# Squares built from the electrons' equations of motion: H₆⁻ as a straight chain with spacings 1.00 and 1.20 Å in turn

H₆⁻, as a straight chain with spacings 1.00 and 1.20 Å in turn. We keep all 7 electrons, in 6 atom-centred combinations of ROHF/STO-6G orbitals of the doublet. They are 1 = s(H1), 2 = s(H2), 3 = s(H3), 4 = s(H4), 5 = s(H5), 6 = s(H6). Only the Coulomb integrals (pp|qq) are kept, and the mean field of the others is included in h. Off-diagonal elements of h that are smaller than 20 millihartree are dropped.

H = Σ h_pq E_pq + ½ Σ (pq|rs) (E_pq E_rs − δ_qr E_ps), where E_pq = a†_p↑ a_q↑ + a†_p↓ a_q↓. It is defined by these rounded integrals, in units of 10 millihartree, with h_pq = h_qp and (pq|rs) = (qp|rs) = (rs|pq). Any others are zero.
h11 = −148, h22 = −179, h33 = −192, h44 = −192, h55 = −179, h66 = −148, h12 = −28, h13 = 6, h14 = −2, h23 = −25, h24 = 6, h34 = −31, h35 = 6, h36 = −2, h45 = −25, h46 = 6, h56 = −28
(11|11) = 83, (11|22) = 45, (11|33) = 23, (11|44) = 16, (11|55) = 12, (11|66) = 10, (22|22) = 88, (22|33) = 43, (22|44) = 24, (22|55) = 16, (22|66) = 12, (33|33) = 88, (33|44) = 46, (33|55) = 24, (33|66) = 16, (44|44) = 88, (44|55) = 43, (44|66) = 23, (55|55) = 88, (55|66) = 45, (66|66) = 83

Proved bounds are rounded outwards, and the gaps between them come from the printed numbers. Means, estimates and other approximate numbers below are rounded one at a time, so a list of them can miss its exact total in the last digit, and one that shows as zero may just be small. The bounds and gains that are used to compare choices come from unrounded coefficients, so a proof with rounded ones can differ from them. Choices that are combined are tuned again together, so their gains do not simply add.

The aim is to bound the lowest energy E of 7 electrons from below, with one pair of squares for each spin orbital. Write a1 = a_1↑, s1↓ = 2 a†_1↓ a_1↓ − 1, z1 = E_11 − 1, T12 = E_12 + E_21 and |A|² = A†A. In these terms,
H = −640 − 0.5 z1 + 5 z2 + 4 z3 + 4 z4 + 5 z5 − 0.5 z6 − 28 T12 + 6 T13 − 2 T14 − 25 T23 + 6 T24 − 31 T34 + 6 T35 − 2 T36 − 25 T45 + 6 T46 − 28 T56 + 41.5 z1² + 44 z2² + 44 z3² + 44 z4² + 44 z5² + 41.5 z6² + 45 z1 z2 + 23 z1 z3 + 16 z1 z4 + 12 z1 z5 + 10 z1 z6 + 43 z2 z3 + 24 z2 z4 + 16 z2 z5 + 12 z2 z6 + 46 z3 z4 + 24 z3 z5 + 16 z3 z6 + 43 z4 z5 + 23 z4 z6 + 45 z5 z6

## A trial state

For an upper bound use a Gutzwiller state ψ. Start from the determinant with these molecular orbitals, given as unnormalized combinations of orbitals 1 to 6:
two electrons in each of (−4, 6, 25, 25, 6, −4), (50, 36, 7, −7, −3, 3) and (3, −3, −7, 7, 36, 50)
one up electron in (−44, 37, 50, −50, −37, 44)
Expand it in occupations of the original orbitals, and multiply each term by g_p for every doubly occupied p, with g = (0.6, 0.85, 0.8, 0.8, 0.85, 0.6).
Summing exactly over its determinants gives, after rounding,
⟨z⟩ ≈ (0.27, 0.03, 0.20, 0.20, 0.03, 0.27), with the variances (0.33, 0.41, 0.40, 0.40, 0.41, 0.33)
⟨T12⟩ ≈ 1.53, ⟨T13⟩ ≈ −0.41, ⟨T14⟩ ≈ −0.21, ⟨T23⟩ ≈ 0.99, ⟨T24⟩ ≈ −0.20, ⟨T34⟩ ≈ 1.29, ⟨T35⟩ ≈ −0.20, ⟨T36⟩ ≈ −0.21, ⟨T45⟩ ≈ 0.99, ⟨T46⟩ ≈ −0.41, ⟨T56⟩ ≈ 1.53
and E ≤ −747.98.

## The squares

The commutator [a_p, H] is a sum of hops h_pq a_q, plus a_p times the potential of the other electrons. Take an operator of that form, with adjustable coefficients:
B_p = (φ_p + Δ_p s_p↓) a_p + Σ f_pq a_q, with φ_p = v_p + Σ Λ_pq z_q, and both sums over q ≠ p.
If B_p were exactly [a_p, H − μN], and removing an electron from p and adding one to it each cost a sharp energy w, measured from the chemical potential μ, then w a_p + B_p and w a_p† − B_p† would both annihilate the ground state. Scaling w and B_p together only changes the weight of their squares, so our w needn't be that energy. So let G_p be (|w a_p + B_p|² + |w a_p† − B_p†|²)/4w, plus the same with the spins exchanged. Its terms with six fermion operators cancel, and expanding gives
G_p = w/2 + ½ Σ f_pq (1 − Λ_pq/2w) T_pq + Δ_p (2 z_p² − 1) + (1 + Δ_p/w) φ_p z_p + (Σ f_pq² + Δ_p² + φ_p²)/2w ≥ 0.
We allow an f_pq only where h_pq isn't zero. Then f_pq + f_qp ≈ 2 h_pq would pay for a whole hop, though it is usually best to pay for only part. Each Δ_p takes 2 Δ_p z_p² out of the repulsion, and the constant is least when w² ≈ Σ f_pq² + Δ_p² + v_p². Whatever hopping is left over can still be bounded by filling levels, and whatever repulsion is left over can be dropped, so long as it stays positive.

## Using only each orbital's own repulsion

Begin with every Λ = 0. For charges that add up to zero, the repulsion is at least about 14.9 Σ z², so equal Δ could be at most about 7.5. Tuning all the coefficients numerically, and keeping the best of five attempts after rounding, gives
w1 = 17.6, B1 = (−7.6 + 10 s1↓) a1 − 13.4 a2 + 3.5 a3 + 2 a4
w2 = 17.7, B2 = (−1.6 + 6.7 s2↓) a2 − 13.4 a1 − 9.1 a3 + 2 a4
w3 = 17.6, B3 = (−4 + 7 s3↓) a3 + 3.5 a1 − 9.1 a2 − 12.3 a4 + 2 a5 + 2 a6
w4 = 17.6, B4 = (−4 + 7 s4↓) a4 + 2 a1 + 2 a2 − 12.3 a3 − 9.1 a5 + 3.5 a6
w5 = 17.7, B5 = (−1.6 + 6.7 s5↓) a5 + 2 a3 − 9.1 a4 − 13.4 a6
w6 = 17.6, B6 = (−7.6 + 10 s6↓) a6 + 2 a3 + 3.5 a4 − 13.4 a5

Expanded and rounded, without the terms that round to zero, these give
G1 ≈ 8.8 − 11.9 z1 − 6.7 T12 + 1.8 T13 + T14 + 20 z1²
G2 ≈ 11 − 2.2 z2 − 6.7 T12 − 4.6 T23 + T24 + 13.4 z2²
G3 ≈ 10.9 − 5.6 z3 + 1.8 T13 − 4.6 T23 − 6.2 T34 + T35 + T36 + 14 z3²
G4 ≈ 10.9 − 5.6 z4 + T14 + T24 − 6.2 T34 − 4.6 T45 + 1.8 T46 + 14 z4²
G5 ≈ 11 − 2.2 z5 + T35 − 4.6 T45 − 6.7 T56 + 13.4 z5²
G6 ≈ 8.8 − 11.9 z6 + T36 + 1.8 T46 − 6.7 T56 + 20 z6²

What the unrounded G leave is
H − Σ G ≈ −701.5 + 11.4 z1 + 7.2 z2 + 9.6 z3 + 9.6 z4 + 7.2 z5 + 11.4 z6 − 14.6 T12 + 2.5 T13 − 4 T14 − 15.9 T23 + 4 T24 − 18.7 T34 + 4 T35 − 4 T36 − 15.9 T45 + 2.5 T46 − 14.6 T56 + 21.5 z1² + 30.6 z2² + 30 z3² + 30 z4² + 30.6 z5² + 21.5 z6² + 45 z1 z2 + 23 z1 z3 + 16 z1 z4 + 12 z1 z5 + 10 z1 z6 + 43 z2 z3 + 24 z2 z4 + 16 z2 z5 + 12 z2 z6 + 46 z3 z4 + 24 z3 z5 + 16 z3 z6 + 43 z4 z5 + 23 z4 z6 + 45 z5 z6
Exact elimination shows that its quadratic part W(z), before rounding, is nonnegative for charges that add up to zero, so we can drop the square W(z − m), with the tuned centre m = (0.27, 0.07, 0.16, 0.16, 0.07, 0.27), which has the same sum as z. With the unrounded coefficients, that leaves a constant of at least −948.35 and a matrix of terms in the E_pq whose eigenvalues, rounded down, are 12.95, 20.12, 30.65, 38.38, 54.14 and 76.63. Filling the lowest gives E ≥ −948.35 + 2·12.95 + 2·20.12 + 2·30.65 + 38.38 = −782.53.

The lower bound is at most 34.55 below the upper bound. Evaluating each nonnegative part in ψ shows where that slack lies.

| part | slack |
| --- | --- |
| G1 | 2.52 |
| G2 | 1.54 |
| G3 | 2.32 |
| G4 | 2.32 |
| G5 | 1.54 |
| G6 | 2.52 |
| the dropped square W(z − m) | 18.48 |
| the one-electron part, above its minimum | 3.32 |
| rounding of the total and of the rows above | −0.01 |

## Adding the other orbitals' charges

The Δ are limited by the patterns of charges on which W nearly vanishes, and it is smallest on about (−0.8, 1.0, −1.0, 1.0, −1.0, 0.8). These squares make each charge fluctuate, but say nothing about how different charges are correlated, so the bound acts as if they fluctuated together in the cheapest way. A term Λ_pq lets G_p limit the covariance of z_p and z_q, so it should help most where the covariance that the bound assumes is furthest from that in ψ. The table has the ten pairs with the largest (pp|qq) + |h_pq|, and we try no others. The last column is the gain from allowing that pair's two Λ (computed, allowing several squares for each orbital, and not proved).

| pair | covariance that the bound assumes | in ψ | gain |
| --- | --- | --- | --- |
| 1–2 | −0.25 | −0.24 | 1.51 |
| 1–3 | 0.24 | −0.04 | 3.14 |
| 1–4 | −0.24 | −0.03 | 1.97 |
| 2–3 | −0.30 | −0.12 | 2.61 |
| 2–4 | 0.30 | −0.02 | 2.49 |
| 3–4 | −0.29 | −0.20 | 2.40 |
| 3–5 | 0.30 | −0.02 | 2.49 |
| 4–5 | −0.30 | −0.12 | 2.61 |
| 4–6 | 0.24 | −0.04 | 3.14 |
| 5–6 | −0.25 | −0.24 | 1.51 |

A pair can help with others though not alone, so we start from all those in the table, and leave out each in turn, smallest gain first, if 90% of their combined gain remains. With several squares still allowed, all the pairs in the table would together gain about 8.61, and 1–3, 3–4, 3–5, 4–5 and 4–6 alone give 8.01 of that. Tuning again as before, with just one G for each orbital, gives
w1 = 18.2, B1 = (−7.7 + 10.2 s1↓ − 1.8 z3) a1 − 14 a2 + 3.7 a3 + 1.6 a4
w2 = 23.6, B2 = (−1.6 + 9.2 s2↓) a2 − 18 a1 − 11.8 a3 + 2.6 a4
w3 = 25.6, B3 = (−5.8 + 12.4 s3↓ − 7.9 z1 + 10.2 z4 + 4.5 z5) a3 + 5.7 a1 − 12.8 a2 − 14.4 a4 + 2.6 a5 + 2.9 a6
w4 = 38.5, B4 = (−17.1 + 20.2 s4↓ + 8.3 z3 + 22.4 z5 + 16.6 z6) a4 + 3.4 a1 + 4.3 a2 − 24.3 a3 − 14 a5 + 6.1 a6
w5 = 27.8, B5 = (−2.4 + 10.9 s5↓ − 1.9 z3 + 1.9 z4) a5 + 3.1 a3 − 13.8 a4 − 21 a6
w6 = 15, B6 = (−6.2 + 8.3 s6↓ − 3.6 z4) a6 + 1.7 a3 + 3.4 a4 − 11.3 a5

Expanded and rounded, without the terms that round to zero, these give
G1 ≈ 9.2 − 12 z1 + 0.8 z3 − 7 T12 + 1.9 T13 + 0.8 T14 + 20.4 z1² + 0.1 z3² − 2.8 z1 z3
G2 ≈ 14.4 − 2.2 z2 − 9 T12 − 5.9 T23 + 1.3 T24 + 18.4 z2²
G3 ≈ 12.2 + 1.8 z1 − 8.6 z3 − 2.3 z4 − z5 + 3.3 T13 − 6.4 T23 − 5.8 T34 + 1.2 T35 + 1.5 T36 + 1.2 z1² + 24.8 z3² + 2 z4² + 0.4 z5² − 11.7 z1 z3 − 3.1 z1 z4 − 1.4 z1 z5 + 15.1 z3 z4 + 6.7 z3 z5 + 1.8 z4 z5
G4 ≈ 19.2 − 3.7 z3 − 26.1 z4 − 9.9 z5 − 7.4 z6 + 1.7 T14 + 2.2 T24 − 10.8 T34 − 5 T45 + 2.4 T46 + 0.9 z3² + 40.4 z4² + 6.5 z5² + 3.6 z6² + 12.7 z3 z4 + 4.8 z3 z5 + 3.6 z3 z6 + 34.2 z4 z5 + 25.3 z4 z6 + 9.7 z5 z6
G5 ≈ 16.8 + 0.2 z3 − 0.2 z4 − 3.3 z5 + 1.6 T35 − 6.7 T45 − 10.5 T56 + 0.1 z3² + 0.1 z4² + 21.8 z5² − 0.1 z3 z4 − 2.6 z3 z5 + 2.6 z4 z5
G6 ≈ 7.5 + 1.5 z4 − 9.6 z6 + 0.9 T36 + 1.9 T46 − 5.7 T56 + 0.4 z4² + 16.6 z6² − 5.6 z4 z6

What the unrounded G leave is
H − Σ G ≈ −719.4 + 9.7 z1 + 7.2 z2 + 15.4 z3 + 31.1 z4 + 19.3 z5 + 16.5 z6 − 12 T12 + 0.8 T13 − 4.5 T14 − 12.7 T23 + 2.6 T24 − 14.4 T34 + 3.2 T35 − 4.3 T36 − 13.4 T45 + 1.7 T46 − 11.9 T56 + 19.9 z1² + 25.6 z2² + 18.2 z3² + 1.1 z4² + 15.3 z5² + 21.3 z6² + 45 z1 z2 + 37.5 z1 z3 + 19.1 z1 z4 + 13.4 z1 z5 + 10 z1 z6 + 43 z2 z3 + 24 z2 z4 + 16 z2 z5 + 12 z2 z6 + 18.3 z3 z4 + 15.1 z3 z5 + 12.4 z3 z6 + 4.4 z4 z5 + 3.3 z4 z6 + 35.3 z5 z6
Exact elimination shows that its quadratic part W(z), before rounding, is nonnegative for charges that add up to zero, so we can drop the square W(z − m), with the tuned centre m = (0.27, 0.05, 0.17, 0.16, 0.06, 0.29), which has the same sum as z. With the unrounded coefficients, that leaves a constant of at least −963.09 and a matrix of terms in the E_pq whose eigenvalues, rounded down, are 16.58, 23.56, 34.59, 38.09, 50.65 and 69.26. Filling the lowest gives E ≥ −963.09 + 2·16.58 + 2·23.56 + 2·34.59 + 38.09 = −775.54.

The lower bound is at most 27.56 below the upper bound. Evaluating each nonnegative part in ψ shows where that slack lies.

| part | slack |
| --- | --- |
| G1 | 2.67 |
| G2 | 2.07 |
| G3 | 4.33 |
| G4 | 4.98 |
| G5 | 2.52 |
| G6 | 2.40 |
| the dropped square W(z − m) | 5.86 |
| the one-electron part, above its minimum | 2.72 |
| rounding of the total and of the rows above | 0.01 |

## Result

So −775.54 ≤ E ≤ −747.98 is proved for this Hamiltonian. The window is 27.56 wide (about 276 millihartree). Diagonalizing in floating point gives E ≈ −749.20, which isn't part of the proof.

# The same method for H₆⁻ as a straight chain with spacings 1.25 and 1.50 Å in turn

H₆⁻, as a straight chain with spacings 1.25 and 1.50 Å in turn. We keep all 7 electrons, in 6 atom-centred combinations of ROHF/STO-6G orbitals of the doublet. They are 1 = s(H1), 2 = s(H2), 3 = s(H3), 4 = s(H4), 5 = s(H5), 6 = s(H6). Only the Coulomb integrals (pp|qq) are kept, and the mean field of the others is included in h. Off-diagonal elements of h that are smaller than 20 millihartree are dropped.

H = Σ h_pq E_pq + ½ Σ (pq|rs) (E_pq E_rs − δ_qr E_ps), where E_pq = a†_p↑ a_q↑ + a†_p↓ a_q↓. It is defined by these rounded integrals, in units of 10 millihartree, with h_pq = h_qp and (pq|rs) = (qp|rs) = (rs|pq). Any others are zero.
h11 = −134, h22 = −160, h33 = −171, h44 = −171, h55 = −160, h66 = −134, h12 = −19, h13 = 3, h23 = −15, h24 = 3, h34 = −19, h35 = 3, h45 = −15, h46 = 3, h56 = −19
(11|11) = 81, (11|22) = 39, (11|33) = 19, (11|44) = 13, (11|55) = 10, (11|66) = 8, (22|22) = 83, (22|33) = 35, (22|44) = 19, (22|55) = 13, (22|66) = 10, (33|33) = 83, (33|44) = 39, (33|55) = 19, (33|66) = 13, (44|44) = 83, (44|55) = 35, (44|66) = 19, (55|55) = 83, (55|66) = 39, (66|66) = 81

The aim is to bound the lowest energy E of 7 electrons from below, with one pair of squares for each spin orbital. Write a1 = a_1↑, s1↓ = 2 a†_1↓ a_1↓ − 1, z1 = E_11 − 1, T12 = E_12 + E_21 and |A|² = A†A. In these terms,
H = −600 − 4.5 z1 − 2.5 z2 − 4.5 z3 − 4.5 z4 − 2.5 z5 − 4.5 z6 − 19 T12 + 3 T13 − 15 T23 + 3 T24 − 19 T34 + 3 T35 − 15 T45 + 3 T46 − 19 T56 + 40.5 z1² + 41.5 z2² + 41.5 z3² + 41.5 z4² + 41.5 z5² + 40.5 z6² + 39 z1 z2 + 19 z1 z3 + 13 z1 z4 + 10 z1 z5 + 8 z1 z6 + 35 z2 z3 + 19 z2 z4 + 13 z2 z5 + 10 z2 z6 + 39 z3 z4 + 19 z3 z5 + 13 z3 z6 + 35 z4 z5 + 19 z4 z6 + 39 z5 z6

## A trial state

For an upper bound use a Gutzwiller state ψ. Start from the determinant with these molecular orbitals, given as unnormalized combinations of orbitals 1 to 6:
two electrons in each of (−8, 11, 50, 50, 11, −8), (50, 34, 7, −6, −2, 2) and (2, −2, −6, 7, 34, 50)
one up electron in (−38, 33, 50, −50, −33, 38)
Expand it in occupations of the original orbitals, and multiply each term by g_p for every doubly occupied p, with g = (0.45, 0.75, 0.65, 0.65, 0.75, 0.45).
Summing exactly over its determinants gives, after rounding,
⟨z⟩ ≈ (0.21, 0.06, 0.23, 0.23, 0.06, 0.21), with the variances (0.28, 0.35, 0.35, 0.35, 0.35, 0.28)
⟨T12⟩ ≈ 1.48, ⟨T13⟩ ≈ −0.42, ⟨T23⟩ ≈ 0.91, ⟨T24⟩ ≈ −0.21, ⟨T34⟩ ≈ 1.21, ⟨T35⟩ ≈ −0.21, ⟨T45⟩ ≈ 0.91, ⟨T46⟩ ≈ −0.42, ⟨T56⟩ ≈ 1.48
and E ≤ −649.62.

## Using only each orbital's own repulsion

Begin with every Λ = 0. For charges that add up to zero, the repulsion is at least about 17.0 Σ z², so equal Δ could be at most about 8.5. Tuning all the coefficients numerically, and keeping the best of five attempts after rounding, gives
w1 = 17.5, B1 = (−7.1 + 10.6 s1↓) a1 − 13.1 a2 + 3.1 a3
w2 = 21.7, B2 = (−2.7 + 8 s2↓) a2 − 16.2 a1 − 11.4 a3 + 2.9 a4
w3 = 19.9, B3 = (−4.3 + 8 s3↓) a3 + 3.6 a1 − 10.5 a2 − 14 a4 + 2.7 a5
w4 = 19.9, B4 = (−4.3 + 8 s4↓) a4 + 2.7 a2 − 14 a3 − 10.5 a5 + 3.6 a6
w5 = 21.7, B5 = (−2.7 + 8 s5↓) a5 + 2.9 a3 − 11.4 a4 − 16.2 a6
w6 = 17.5, B6 = (−7.1 + 10.6 s6↓) a6 + 3.1 a4 − 13.1 a5

Expanded and rounded, without the terms that round to zero, these give
G1 ≈ 8 − 11.4 z1 − 6.6 T12 + 1.6 T13 + 21.2 z1²
G2 ≈ 13.7 − 3.7 z2 − 8.1 T12 − 5.7 T23 + 1.5 T24 + 16 z2²
G3 ≈ 12.2 − 6 z3 + 1.8 T13 − 5.3 T23 − 7 T34 + 1.4 T35 + 16 z3²
G4 ≈ 12.2 − 6 z4 + 1.4 T24 − 7 T34 − 5.3 T45 + 1.8 T46 + 16 z4²
G5 ≈ 13.7 − 3.7 z5 + 1.5 T35 − 5.7 T45 − 8.1 T56 + 16 z5²
G6 ≈ 8 − 11.4 z6 + 1.6 T46 − 6.6 T56 + 21.2 z6²

What the unrounded G leave is
H − Σ G ≈ −667.9 + 6.9 z1 + 1.2 z2 + 1.5 z3 + 1.5 z4 + 1.2 z5 + 6.9 z6 − 4.4 T12 − 0.4 T13 − 4.1 T23 + 0.2 T24 − 5 T34 + 0.2 T35 − 4.1 T45 − 0.4 T46 − 4.4 T56 + 19.3 z1² + 25.5 z2² + 25.5 z3² + 25.5 z4² + 25.5 z5² + 19.3 z6² + 39 z1 z2 + 19 z1 z3 + 13 z1 z4 + 10 z1 z5 + 8 z1 z6 + 35 z2 z3 + 19 z2 z4 + 13 z2 z5 + 10 z2 z6 + 39 z3 z4 + 19 z3 z5 + 13 z3 z6 + 35 z4 z5 + 19 z4 z6 + 39 z5 z6
Exact elimination shows that its quadratic part W(z), before rounding, is nonnegative for charges that add up to zero, so we can drop the square W(z − m), with the tuned centre m = (0.25, 0.1, 0.15, 0.15, 0.1, 0.25), which has the same sum as z. With the unrounded coefficients, that leaves a constant of at least −849.17 and a matrix of terms in the E_pq whose eigenvalues, rounded down, are 20.3, 22.65, 26.19, 30.73, 33.12 and 36.23. Filling the lowest gives E ≥ −849.17 + 2·20.3 + 2·22.65 + 2·26.19 + 30.73 = −680.16.

The lower bound is at most 30.54 below the upper bound.

| part | slack |
| --- | --- |
| G1 | 2.09 |
| G2 | 1.68 |
| G3 | 2.93 |
| G4 | 2.93 |
| G5 | 1.68 |
| G6 | 2.09 |
| the dropped square W(z − m) | 14.68 |
| the one-electron part, above its minimum | 2.47 |
| rounding of the total and of the rows above | −0.01 |

## Adding the other orbitals' charges

The Δ are limited by the patterns of charges on which W nearly vanishes, and it is smallest on about (−0.8, 1.0, −1.0, 1.0, −1.0, 0.8). The table has the ten pairs with the largest (pp|qq) + |h_pq|, and we try no others. The last column is the gain from allowing that pair's two Λ (computed, allowing several squares for each orbital, and not proved).

| pair | covariance that the bound assumes | in ψ | gain |
| --- | --- | --- | --- |
| 1–2 | −0.24 | −0.19 | 1.33 |
| 1–3 | 0.23 | −0.03 | 2.46 |
| 1–4 | −0.23 | −0.02 | 1.65 |
| 2–3 | −0.30 | −0.10 | 2.11 |
| 2–4 | 0.30 | −0.03 | 2.11 |
| 3–4 | −0.29 | −0.16 | 2.24 |
| 3–5 | 0.30 | −0.03 | 2.11 |
| 4–5 | −0.30 | −0.10 | 2.11 |
| 4–6 | 0.23 | −0.03 | 2.46 |
| 5–6 | −0.24 | −0.19 | 1.33 |

A pair can help with others though not alone, so we start from all those in the table, and leave out each in turn, smallest gain first, if 90% of their combined gain remains. With several squares still allowed, all the pairs in the table would together gain about 7.38, and 1–3, 3–4, 4–5 and 4–6 alone give 6.65 of that. Tuning again as before, with just one G for each orbital, gives
w1 = 18.8, B1 = (−7.6 + 11.4 s1↓ − 1.5 z3) a1 − 14.2 a2 + 3.1 a3
w2 = 24.4, B2 = (−3 + 9.6 s2↓) a2 − 18.3 a1 − 12.3 a3 + 3 a4
w3 = 26.8, B3 = (−5.2 + 12.5 s3↓ − 5.4 z1 + 4.4 z4) a3 + 4.7 a1 − 13.6 a2 − 17.1 a4 + 3.5 a5
w4 = 37, B4 = (−16.4 + 20.6 s4↓ + 12.4 z3 + 22.3 z5 + 14.2 z6) a4 + 4.6 a2 − 21.6 a3 − 13.7 a5 + 5.2 a6
w5 = 28.9, B5 = (−3.3 + 10.5 s5↓ − 1.7 z4) a5 + 3.8 a3 − 15.9 a4 − 21.4 a6
w6 = 16.3, B6 = (−6.7 + 9.9 s6↓ − 2.3 z4) a6 + 3.1 a4 − 12.1 a5

Expanded and rounded, without the terms that round to zero, these give
G1 ≈ 8.6 − 12.2 z1 + 0.6 z3 − 7.1 T12 + 1.6 T13 + 22.8 z1² + 0.1 z3² − 2.4 z1 z3
G2 ≈ 14.8 − 4.2 z2 − 9.2 T12 − 6.2 T23 + 1.5 T24 + 19.2 z2²
G3 ≈ 13.9 + z1 − 7.6 z3 − 0.9 z4 + 2.6 T13 − 6.8 T23 − 7.8 T34 + 1.8 T35 + 0.5 z1² + 25 z3² + 0.4 z4² − 7.9 z1 z3 − 0.9 z1 z4 + 6.5 z3 z4
G4 ≈ 16.8 − 5.5 z3 − 25.5 z4 − 9.9 z5 − 6.3 z6 + 2.3 T24 − 9 T34 − 4.8 T45 + 2.1 T46 + 2.1 z3² + 41.2 z4² + 6.7 z5² + 2.7 z6² + 19.3 z3 z4 + 7.5 z3 z5 + 4.8 z3 z6 + 34.7 z4 z5 + 22.1 z4 z6 + 8.6 z5 z6
G5 ≈ 18.6 + 0.2 z4 − 4.5 z5 + 1.9 T35 − 8.2 T45 − 10.7 T56 + 0.1 z4² + 21 z5² − 2.3 z4 z5
G6 ≈ 7.4 + 0.9 z4 − 10.8 z6 + 1.7 T46 − 6.1 T56 + 0.2 z4² + 19.8 z6² − 3.7 z4 z6

What the unrounded G leave is
H − Σ G ≈ −680.1 + 6.7 z1 + 1.7 z2 + 8 z3 + 20.7 z4 + 11.9 z5 + 12.6 z6 − 2.8 T12 − 1.2 T13 − 2.1 T23 − 0.8 T24 − 2.2 T34 − 0.7 T35 − 2 T45 − 0.8 T46 − 2.3 T56 + 17.2 z1² + 22.3 z2² + 14.4 z3² − 0.3 z4² + 13.8 z5² + 18 z6² + 39 z1 z2 + 29.3 z1 z3 + 13.9 z1 z4 + 10 z1 z5 + 8 z1 z6 + 35 z2 z3 + 19 z2 z4 + 13 z2 z5 + 10 z2 z6 + 13.2 z3 z4 + 11.5 z3 z5 + 8.2 z3 z6 + 2.6 z4 z5 + 0.6 z4 z6 + 30.4 z5 z6
Exact elimination shows that its quadratic part W(z), before rounding, is nonnegative for charges that add up to zero, so we can drop the square W(z − m), with the tuned centre m = (0.25, 0.08, 0.16, 0.16, 0.1, 0.25), which has the same sum as z. With the unrounded coefficients, that leaves a constant of at least −857.67 and a matrix of terms in the E_pq whose eigenvalues, rounded down, are 22.84, 25.19, 28.31, 30.61, 30.71 and 31.12. Filling the lowest gives E ≥ −857.67 + 2·22.84 + 2·25.19 + 2·28.31 + 30.61 = −674.38.

The lower bound is at most 24.76 below the upper bound.

| part | slack |
| --- | --- |
| G1 | 2.36 |
| G2 | 1.89 |
| G3 | 4.46 |
| G4 | 5.38 |
| G5 | 2.31 |
| G6 | 2.14 |
| the dropped square W(z − m) | 5.01 |
| the one-electron part, above its minimum | 1.20 |
| rounding of the total and of the rows above | 0.01 |

## Result

So −674.38 ≤ E ≤ −649.62 is proved for this Hamiltonian. The window is 24.76 wide (about 248 millihartree). Diagonalizing in floating point gives E ≈ −650.67, which isn't part of the proof.